Bazley's projection for a perturbed oscillator in three dimensions

(a) A particle in three dimensions has H = −∇² + V with V = V₀ + P, V₀ = 4r² and P = r²/(2(r² + 1)) (ħ²/2m = 1). E₀ is its lowest energy with angular momentum ℓ = 2. Bound E₀ from below using only matrix elements of 1/P.
(b) As in (a), with P = r²/(2(r² + 2)).
(c) As in (a), with P = r²/(2(r² + 4)).

Bounds are rounded outwards (lower ones down, upper ones up). Gaps and percentages come from the rounded numbers as printed.

(a) Writing ψ = r²Yf(r), with Y a spherical harmonic, makes f a radial function in 7 dimensions, with ∇²f = f″ + 6f′/r and weight r⁶.

With V₀ alone the levels are eₙ = 2(4n + 7), so E₀ ≥ 14. As P > 0, Cauchy–Schwarz gives P ≥ Σ|φᵢ⟩(M⁻¹)ᵢⱼ⟨φⱼ| over the first few eigenfunctions, with Mᵢⱼ = (φᵢ, φⱼ/P). This leaves all other levels unmoved. Here 1/P = 2 + 2/r². In units of ‖φ₀‖², integrals are averages over e^(−2r²), with ⟨rⁿ⁺²⟩/⟨rⁿ⟩ = (n + 7)/4.

Start with φ₀ = e^(−r²):
  M₀₀ = ⟨2/r² + 2⟩ = 8/5 + 2 = 18/5
The lowest level moves to 14 + 5/18 = 257/18, which is under e₁ = 22 and so bounds E₀.

Add φ₁ = (1 − 4r²/7)e^(−r²), of energy 22 and squared norm 2/7:
  M₀₁ = ⟨2/r² + 6/7 − 8r²/7⟩ = 8/5 + 6/7 − 2 = 16/35
  M₁₁ = ⟨2/r² − 2/7 − 80r²/49 + 32r⁴/49⟩ = 8/5 − 2/7 − 20/7 + 18/7 = 36/35
On this span the operator is diag(e) + M⁻¹diag(‖φ‖²) = [[3059/214, −4/107], [−14/107, 4771/214]]. Its characteristic equation 428E² − 15660E + 136395 = 0 has no root below 14.2937, which is under e₂ = 30 and so bounds E₀.

Upper bound. Take f = (1 + r²)φ with φ = e^(−4r²/3), where the prefactor cancels the denominator of P. Averaging over the normalized φ², ⟨rⁿ⁺²⟩/⟨rⁿ⟩ = 3(n + 7)/16, so ⟨r²⟩ = 21/16, ⟨r⁴⟩ = 567/256 and ⟨r⁶⟩ = 18711/4096. Then
  norm = ⟨r⁴ + 2r² + 1⟩ = 567/256 + 21/8 + 1 = 1495/256
  kinetic = ⟨64r⁶/9 + 32r⁴/9 + 4r²/9⟩ = 2079/64 + 63/8 + 7/12 = 7861/192
  potential = ⟨4r⁶ + 17r⁴/2 + 9r²/2⟩ = 18711/1024 + 9639/512 + 189/32 = 44037/1024
and E₀ ≤ (7861/192 + 44037/1024)/(1495/256) < 14.3750.

So 14.2937 ≤ E₀ ≤ 14.3750, a gap of 27% of the shift that P causes (0.297). Numerically (uncertified) E₀ ≈ 14.29735. On the same scale the lower bounds 14.0000, 14.2777 and 14.2937 miss it by 100%, 6.6% and 1.2%, and the upper by 26%.

(b) With V₀ alone the levels are eₙ = 2(4n + 7), so E₀ ≥ 14. Here 1/P = 2 + 4/r².

Start with φ₀ = e^(−r²):
  M₀₀ = ⟨4/r² + 2⟩ = 16/5 + 2 = 26/5
The lowest level moves to 14 + 5/26 = 369/26, which is under e₁ = 22 and so bounds E₀.

Add φ₁ = (1 − 4r²/7)e^(−r²), of energy 22 and squared norm 2/7:
  M₀₁ = ⟨4/r² − 2/7 − 8r²/7⟩ = 16/5 − 2/7 − 2 = 32/35
  M₁₁ = ⟨4/r² − 18/7 − 48r²/49 + 32r⁴/49⟩ = 16/5 − 18/7 − 12/7 + 18/7 = 52/35
On this span the operator is diag(e) + M⁻¹diag(‖φ‖²) = [[5999/422, −8/211], [−28/211, 9375/422]]. Its characteristic equation 844E² − 30748E + 266539 = 0 has no root below 14.215, which is under e₂ = 30 and so bounds E₀.

Upper bound. Take f = (2 + r²)φ with φ = e^(−5r²/4), where the prefactor cancels the denominator of P. Averaging over the normalized φ², ⟨rⁿ⁺²⟩/⟨rⁿ⟩ = (n + 7)/5, so ⟨r²⟩ = 7/5, ⟨r⁴⟩ = 63/25 and ⟨r⁶⟩ = 693/125. Then
  norm = ⟨r⁴ + 4r² + 4⟩ = 63/25 + 28/5 + 4 = 303/25
  kinetic = ⟨25r⁶/4 + 15r⁴ + 9r²⟩ = 693/20 + 189/5 + 63/5 = 1701/20
  potential = ⟨4r⁶ + 33r⁴/2 + 17r²⟩ = 2772/125 + 2079/50 + 119/5 = 21889/250
and E₀ ≤ (1701/20 + 21889/250)/(303/25) = 86303/6060 < 14.2415.

So 14.2150 ≤ E₀ ≤ 14.2415, a gap of 12% of the shift that P causes (0.218). Numerically (uncertified) E₀ ≈ 14.21755. On the same scale the lower bounds 14.0000, 14.1923 and 14.2150 miss it by 100%, 12% and 1.2%, and the upper by 11%.

(c) With V₀ alone the levels are eₙ = 2(4n + 7), so E₀ ≥ 14. Here 1/P = 2 + 8/r².

Start with φ₀ = e^(−r²):
  M₀₀ = ⟨8/r² + 2⟩ = 32/5 + 2 = 42/5
The lowest level moves to 14 + 5/42 = 593/42, which is under e₁ = 22 and so bounds E₀.

Add φ₁ = (1 − 4r²/7)e^(−r²), of energy 22 and squared norm 2/7:
  M₀₁ = ⟨8/r² − 18/7 − 8r²/7⟩ = 32/5 − 18/7 − 2 = 64/35
  M₁₁ = ⟨8/r² − 50/7 + 16r²/49 + 32r⁴/49⟩ = 32/5 − 50/7 + 4/7 + 18/7 = 12/5
On this span the operator is diag(e) + M⁻¹diag(‖φ‖²) = [[14567/1030, −16/515], [−56/515, 22807/1030]]. Its characteristic equation 2060E² − 74748E + 645099 = 0 has no root below 14.1422, which is under e₂ = 30 and so bounds E₀.

Upper bound. Take f = (4 + r²)φ with φ = e^(−7r²/6), where the prefactor cancels the denominator of P. Averaging over the normalized φ², ⟨rⁿ⁺²⟩/⟨rⁿ⟩ = 3(n + 7)/14, so ⟨r²⟩ = 3/2, ⟨r⁴⟩ = 81/28 and ⟨r⁶⟩ = 2673/392. Then
  norm = ⟨r⁴ + 8r² + 16⟩ = 81/28 + 12 + 16 = 865/28
  kinetic = ⟨49r⁶/9 + 308r⁴/9 + 484r²/9⟩ = 297/8 + 99 + 242/3 = 5203/24
  potential = ⟨4r⁶ + 65r⁴/2 + 66r²⟩ = 2673/98 + 5265/56 + 99 = 86355/392
and E₀ ≤ (5203/24 + 86355/392)/(865/28) < 14.1485.

So 14.1422 ≤ E₀ ≤ 14.1485, a gap of 4.4% of the shift that P causes (0.143). Numerically (uncertified) E₀ ≈ 14.14341. On the same scale the lower bounds 14.0000, 14.1190 and 14.1422 miss it by 100%, 17% and 0.85%, and the upper by 3.6%.